Levels of the one-dimensional well sech²(x) − 0.5 sech⁴(x), from integrals of the potential

On the whole line, H = −d²/dx² − g v(x), with v = sech²(x) − 0.5 sech⁴(x). Write its levels as −κ², with κ₁ > κ₂ > …. Bound κ₁ for g = 0.3, 1, 2.4, 5, 8 and 25, using only integrals of v and its derivatives. Relative errors are in brackets.

Bounds are rounded outwards (lower ones down, upper ones up). Percentages come from the printed numbers.

The Faddeev–Zakharov trace identities say that Σκ = I₁ + m₀, Σκ³ = I₃ − 3m₂, Σκ⁵ = I₅ + 5m₄ and Σκ⁷ = I₇ − 7m₆. The I are the Korteweg–de Vries integrals below, and mₙ = −∫₀^∞ kⁿ ln|t(k)| dk/π, where t is the transmission amplitude. Since |t| ≤ 1, the mₙ are moments of a positive measure, and dropping them gives bounds that alternate in direction.

Here v′ = 2(sech²(x) − 1) tanh(x) sech²(x) and v″ = 2(−1 + 3 tanh²(x) + sech²(x) − 5 sech²(x) tanh²(x)) sech²(x). Over the whole line, and enclosed in interval arithmetic,
∫v = 4/3 ≈ 1.333333
∫v² = 52/105 ≈ 0.4952381
∫v³ = 736/3465 ≈ 0.2124098
∫v⁴ = 96/1001 ≈ 0.09590410
∫v′² = 16/63 ≈ 0.2539683
∫vv′² = 640/9009 ≈ 0.07104007
∫v″² = 1856/3465 ≈ 0.5356421

I₁ = (1/4)∫gv ≈ 0.3333333g
I₃ = (3/16)∫g²v² ≈ 0.09285714g²
I₅ = (5/32)∫(g³v³ − g²v′²/2) ≈ 0.03318903g³ − 0.01984127g²
I₇ = (35/256)∫(g⁴v⁴ − 2g³vv′² + g²v″²/5) ≈ 0.01311189g⁴ − 0.01942502g³ + 0.01464646g²

For g ≤ 2.4 there is exactly one level: I₁ > 0 requires one, a wall at x = 0 removes at most one, and a validated node count finds none on either side of it. So κ₁ lies above I₁ and I₅^(1/5) (if I₅ > 0), and below I₃^(1/3) and I₇^(1/7). Cauchy–Schwarz does better: m₂² ≤ m₀m₄ raises the lower bound, and m₄² ≤ m₂m₆ lowers the upper one. Errors are measured from the middle of the node count's interval.
- g = 0.3: the four integrals are about 0.100000, 0.00835714, −0.000889610 and 0.000899912. So κ₁ is above 0.100 (40%), and below 0.203 (21%) and 0.368 (120%). Cauchy–Schwarz leaves 0.124 (26%) to 0.193 (15%), and node counting gives 0.1672 < κ₁ < 0.1673.
- g = 1: the four integrals are about 0.333333, 0.0928571, 0.0133478 and 0.00833333. So κ₁ is above 0.333 (24%) and 0.421 (4.0%), and below 0.453 (3.3%) and 0.505 (15%). Cauchy–Schwarz leaves 0.4287 (2.3%) to 0.4470 (1.9%), and node counting gives 0.43866 < κ₁ < 0.43867.
- g = 2.4: the four integrals are about 0.800000, 0.534857, 0.344519 and 0.250853. So κ₁ is above 0.800 (1.3%) and 0.8080 (0.33%), and below 0.8118 (0.14%) and 0.821 (1.3%). Cauchy–Schwarz leaves 0.8089 (0.22%) to 0.81094 (0.030%), and node counting gives 0.810694 < κ₁ < 0.810695.

With any number of levels, κ₁³ ≤ I₃, κ₁⁷ ≤ I₇ and κ₁² ≥ I₅/I₃. If κ₁³ has to exceed I₃/2, then κ₁⁵ + (I₃ − κ₁³)^(5/3) ≥ I₅ is stronger.
- g = 5: the four integrals are about 1.66667, 2.32143, 3.65260 and 6.13297. So κ₁ is below 1.325 (2.4%) and 1.2958 (0.098%), and above 1.254 (3.1%) and 1.2922 (0.18%). As I₁ exceeds the best upper bound, there are at least two levels. Node counting gives 1.29452 < κ₁ < 1.29453, and numerically κ ≈ 1.295 and 0.5073, whose cubes make up 99% of I₃.
- g = 8: the four integrals are about 2.666666, 5.942857, 15.72294 and 44.69806. So κ₁ is below 1.812 (5.5%) and 1.7209 (0.24%), and above 1.626 (5.3%) and 1.716681 (0.0025%). As I₁ exceeds the best upper bound, there are at least two levels. Node counting gives 1.716724 < κ₁ < 1.716725, and numerically κ ≈ 1.7167 and 0.95943, whose cubes make up all but at most 0.01% of I₃.
- g = 25: the four integrals are about 8.33333, 58.0357, 506.178 and 4827.47. So κ₁ is below 3.88 (19%) and 3.360 (2.7%), and above 2.95 (9.8%). As I₁ exceeds twice the best upper bound, there are at least three levels. Node counting gives 3.2705 < κ₁ < 3.2706, and numerically κ ≈ 3.271, 2.588, 1.728 and 0.8153, whose cubes make up all but at most 0.01% of I₃.